Ground-state phase diagram of the Ising model on the lattice of corner-sharing octahedra

The infinite lattice of corner-sharing octahedra consists of the integer points (x, y, z) with exactly one odd coordinate, with metric R² = x² + y² + z². Each site has a spin σ = ±1, and H = Σ J σᵢσⱼ − Σ h σᵢ, counting each pair once, with couplings labelled by symmetry class.

class | R² | example | pairs per site
1 | 2 | (1,0,0) to (0,1,0) | 4
2 | 4 | (0,1,0) to (2,1,0), ends share 2 class-1 neighbours | 2
2′ | 4 | (−1,0,0) to (1,0,0), ends share 4 class-1 neighbours | 1

Bound the ground-state energy per site, E₀, for all real J₁, J₂, J₂′ and h.

With spatial averages M = ⟨σ⟩ and C = ⟨σᵢσⱼ⟩, the energy per site is E = −hM + 4J₁C₁ + 2J₂C₂ + J₂′C₂′. An inequality that holds in every state of a small cluster can be averaged over all the cluster's symmetry images. That makes it a linear constraint on these moments in any configuration, periodic or not. Below, a, b, c, … are the values on a cluster's sites, in order, and brackets give the classes of their pairs. A star marks the image under reversal of all spins.

On the pair a (−1,0,0), b (1,0,0) [in class 2′], L₁ = ⟨(1−a)(1−b)⟩ = 1 − 2M + C₂′ ≥ 0.
On (0,1,0), (2,1,0) [in class 2], L₂ = ⟨(1−a)(1−b)⟩ = 1 − 2M + C₂ ≥ 0.
On (1,0,0), (0,1,0) [in class 1], L₃ = ⟨(1−a)(1−b)⟩ = 1 − 2M + C₁ ≥ 0.
On the right triangle a (−1,0,0), b (1,0,0), c (0,1,0) [ac, bc in class 1; ab in 2′], ⟨(a+b−c)²⟩ = 3 − 4C₁ + 2C₂′ ≥ 1, as the sum is odd, so L₄ = 1 − 2C₁ + C₂′ ≥ 0.
On (1,0,0), (0,1,0), (2,1,0) [ab, ac in 1; bc in 2], (b+c−a)² ≥ 1 gives L₅ = 1 − 2C₁ + C₂ ≥ 0.
On (1,0,0), (0,1,0), (0,0,1) [all pairs in class 1], (a+b+c)² ≥ 1 gives L₆ = 1 + 3C₁ ≥ 0.
On the square a (1,0,0), b (0,1,0), c (2,1,0), d (1,2,0) [ab, ac, bd, cd in 1; ad, bc in 2], ⟨(a+b+c+d−1)²⟩ = 5 − 8M + 8C₁ + 4C₂ ≥ 1, so L₇ = 1 − 2M + 2C₁ + C₂ ≥ 0.
On the regular octahedron a (0,0,−1), b (0,−1,0), c (−1,0,0), d (1,0,0), e (0,1,0), f (0,0,1) [ab, ac, ad, ae, bc, bd, bf, ce, cf, de, df, ef in 1; af, be, cd in 2′], ⟨(a+b+c+d+e+f−1)²⟩ = 7 − 12M + 24C₁ + 6C₂′ ≥ 1, so L₈ = 1 − 2M + 4C₁ + C₂′ ≥ 0.
On the sites of L₈, ⟨(a+b+c+d+e+f−3)²⟩ = 15 − 36M + 24C₁ + 6C₂′ ≥ 1, so L₉ = 7 − 18M + 12C₁ + 3C₂′ ≥ 0.

These and their starred images, with the obvious 1 − C₂ ≥ 0 and 1 − C₂′ ≥ 0, enclose a polytope with 24 vertices, listed here up to reversal. As E is linear, its least value at a vertex bounds E₀ from below.

vertex | k with Lₖ = 0 | M | C₁ | C₂ | C₂′ | E
I | 1, 2, 3, 4, 5 | 1 | 1 | 1 | 1 | 4J₁ + 2J₂ + J₂′ − h
II | 3, 6, 8, 9 | 1/3 | −1/3 | 1 | 1 | (6J₂ + 3J₂′ − 4J₁ − h)/3
III | 1, 3, 9 | 2/3 | 1/3 | 1 | 1/3 | (4J₁ + 6J₂ + J₂′ − 2h)/3
IV | 1, 2, 3, 9 | 2/3 | 1/3 | 1/3 | 1/3 | (4J₁ + 2J₂ + J₂′ − 2h)/3
V | 1, 2, 7, 8, 9 | 1/3 | 0 | −1/3 | −1/3 | (−2J₂ − J₂′ − h)/3
VI | 3, 6, 7, 8, 9 | 1/3 | −1/3 | 1/3 | 1 | (2J₂ + 3J₂′ − 4J₁ − h)/3
VII | 1, 1*, 2, 2*, 4, 5, 7, 7*, 8, 8* | 0 | 0 | −1 | −1 | −2J₂ − J₂′
VIII | 6, 8, 8* | 0 | −1/3 | 1 | 1/3 | (6J₂ + J₂′ − 4J₁)/3
IX | 1, 8, 9 | 1/3 | 0 | 1 | −1/3 | (6J₂ − J₂′ − h)/3
X | 2, 2*, 5, 7, 7* | 0 | 0 | −1 | 1 | J₂′ − 2J₂
XI | 6, 7, 7* | 0 | −1/3 | −1/3 | 1 | (3J₂′ − 4J₁ − 2J₂)/3
XII | 6, 7, 7*, 8, 8* | 0 | −1/3 | −1/3 | 1/3 | (J₂′ − 4J₁ − 2J₂)/3
XIII | 2, 3, 7 | 1/2 | 0 | 0 | 1 | (2J₂′ − h)/2
XIV | 2, 3, 7, 9 | 1/2 | 0 | 0 | 2/3 | (4J₂′ − 3h)/6
XV | 1, 1*, 4, 8, 8* | 0 | 0 | 1 | −1 | 2J₂ − J₂′

Periodic structures realize these:
I: σ = +1 everywhere.
II: σ = −1 only where x ≡ 1 mod 2 (3-site cell).
III: σ = −1 only where z ≡ 1 mod 4 (6-site cell).
IV: σ = −1 only at (0,1,0), with periods (2,2,0), (2,0,2), (0,2,2) (6-site cell).
V: σ = −1 only at (1,0,0), (0,1,0), with periods (2,2,0), (2,0,2), (0,2,2) (6-site cell).
VI: σ = −1 only where 2x + z ≡ 0 mod 4 (6-site cell).
VII: σ = −1 only where x + y + z ≡ 1 mod 4 (6-site cell).
VIII: σ = −1 only at (1,0,0), (0,0,1), (1,0,2), with periods (2,0,0), (0,2,0), (0,0,4) (6-site cell).
IX: σ = −1 only at (0,1,0), (0,0,1), (0,2,1), (0,1,2), with periods (2,0,0), (0,4,0), (0,0,4) (12-site cell).
X: σ = −1 only at (1,0,0), (3,0,0), (0,1,0), (0,3,0), (0,0,1), (0,0,3), with periods (2,2,2), (2,−2,2), (−2,2,2) (12-site cell).
XI: σ = −1 only at (0,1,0), (1,2,0), (0,3,0), (0,0,1), (1,2,2), (0,0,3), with periods (2,0,2), (2,0,−2), (0,4,0) (12-site cell).
XII: σ = −1 only at (0,1,0), (1,2,0), (0,0,1), (1,2,2), (0,3,2), (0,0,3), with periods (2,0,2), (2,0,−2), (0,4,0) (12-site cell).
XIII: σ = −1 only at (2,1,0), (2,3,0), (0,0,1), (1,2,2), (3,2,2), (0,0,3), with periods (4,0,0), (0,4,0), (0,0,4) (24-site cell).
XIV: σ = −1 only at (0,0,−1), (2,1,0), (0,3,0), (0,0,1), (1,2,2), (3,2,2), with periods (4,0,0), (2,4,0), (2,0,4) (24-site cell).
XV: σ = −1 only at (1,0,0), (0,1,0), (2,1,0), (1,2,0), (0,0,1), (2,0,1), (0,2,1), (2,2,1), (1,0,2), (0,1,2), (2,1,2), (1,2,2), with periods (4,0,0), (0,4,0), (0,0,4) (24-site cell).

As all 24 are realized, the bound is always exact. A realized vertex is a ground state wherever no adjacent vertex (in brackets) is lower, for example:
XIII: 8J₁ + 4J₂ ≥ h (I), 4J₂ + h ≥ 8J₁ (VI), h ≥ 4J₂ (X), J₂′ ≤ 0 (XIV).
XIV: 8J₁ + 4J₂ ≥ 2J₂′ + h (IV), h ≥ 4J₂ + 6J₂′ (V), 4J₂ + 2J₂′ + h ≥ 8J₁ (VI), J₂′ ≥ 0 (XIII).
XV: 4J₁ + 2J₂′ ≥ h (I), 4J₁ + 2J₂′ + h ≥ 0 (I*), J₂ ≤ 0 (VII), J₂′ ≥ J₁ (VIII), 2J₂′ ≥ h (IX), 2J₂′ + h ≥ 0 (IX*).

The last table starts from the box in which each moment has its own range, and admits the Lₖ by cluster size. It counts the region's vertices and those that a structure realizes. The searches whose results were kept took 0.05 s, with candidate clusters and inequalities already listed.

inequalities | vertices | realized | relative volume
none | 16 | 2 | 10.1
up to 2 sites | 9 | 2 | 2.51
up to 3 sites | 16 | 7 | 1.23
up to 4 sites | 20 | 12 | 1.14
up to 6 sites | 24 | 24 | 1.00